Frustrating spins 1 on a strip of 5 edge-sharing triangles

All 7 sites have spin s = 1. H = Σ J Sᵢ·Sⱼ over 11 bonds:
J = 2 on 1–3, 2–4, 4–6, 5–7
J = 1 on 1–2, 3–4, 4–5, 6–7
J = x on 2–3, 3–5, 5–6
As x rises from 0, bound the first point x* at which the ground state's total spin changes.

Bounds are rounded outwards (lower ones down, upper ones up), and the intercepts and slopes of the states' lines are rounded up. Percentages come from the printed bounds.

Write H = A + xB. For x ≤ 0, Lieb–Mattis applies to the sublattices {1,4,7} and {2,3,5,6}, of spins 3×1 = 3 and 4×1 = 4, so S = 1. Let E be the lowest energy with S = 1, and F that of the other 7 sectors. Certified diagonalization (<0.1 s) gives, at x = 0:
S | multiplets | energy ≥ | slope ⟨B⟩ ≤
0 | 36 | −14.590 | 1.025
1 | 91 | −16.510 | 2.416
2 | 105 | −14.382 | 2.630
3 | 84 | −11.518 | 2.616
4 | 49 | −7.476 | 2.879
The 3 sectors left out have energy ≥ −2.650.

Split B into solvable pieces, with S(…) summing spins:
  0.5 S₃·S(2,5) ≥ −0.5×1×(2 + 1) = −1.5; likewise S₅·S(3,6)
  0.5 S₂·S₃ ≥ −0.5×1×(1 + 1) = −1; likewise S₅·S₆
Pairs in several pieces get their full J: 2×0.5 = 1 on 2–3, 3–5 (and pairs equivalent by symmetry). So B ≥ −2×1.5 − 2×1 = −5. By Weyl, F ≥ −14.59 − 5x while E's state at x = 0 gives E ≤ −16.509 + 2.416x, so x* ≥ 1.919/7.416 ≥ 0.258.

E and F are concave, so they lie above their chords and below their states' lines ⟨A⟩ + x⟨B⟩. The spin holds while one of E's lines is under F's chords, and has changed once one of F's lines is under E's chords. A coarse scan first finds the spin changed at x = 1.5, so start there.
x = 1.5: E ≥ −14.96 with line −13.484 − 0.983x, and F ≥ −15.406 (S = 0) with line −13.055 − 1.566x.
  −16.509 + 2.416x minus F's chord is −1.919 at 0 and 2.521 at 1.5, so x* ≥ 1.5×1.919/4.44 ≥ 0.64.
  −13.055 − 1.566x minus E's chord is 3.455 at 0 and −0.444 at 1.5, so x* ≤ 1.5×3.455/3.899 ≤ 1.33.
x = 1: E ≥ −14.801 with line −15.269 + 0.469x, and F ≥ −14.775 (S = 0) with line −13.788 − 0.986x.
  [0, 1] is safe: at worst, at 1, −14.800 < −14.775.
  −15.269 + 0.469x minus F's chord is −0.025 at 1 and 0.8405 at 1.5, so x* ≥ 1 + 0.5×0.025/0.8655 ≥ 1.014.
  −13.788 − 0.986x minus E's chord is 0.027 at 1 and −0.307 at 1.5, so x* ≤ 1 + 0.5×0.027/0.334 ≤ 1.041.
x = 1.05: E ≥ −14.7817 with line −15.0922 + 0.2959x, and F ≥ −14.8249 (S = 0) with line −13.7346 − 1.0382x.
  −15.269 + 0.469x minus F's chord is −0.025 at 1 and 0.04835 at 1.05, so x* ≥ 1 + 0.05×0.025/0.07335 ≥ 1.0170.
  −13.788 − 0.986x minus E's chord is 0.027 at 1 and −0.0416 at 1.05, so x* ≤ 1 + 0.05×0.027/0.0686 ≤ 1.0197.

So 1.0170 ≤ x* ≤ 1.0197. The width is 0.27% of the lower end, and Weyl's bound reached 25% of that end. To first order in x, S = 0 would cross at (−14.59 + 16.51)/(2.416 − 1.025) ≈ 1.38. Classical spins start to cant near 0.554. Further diagonalization finds a ground state with S = 0 at x = 1.03, 1.5, 2, 3, 5 and 10.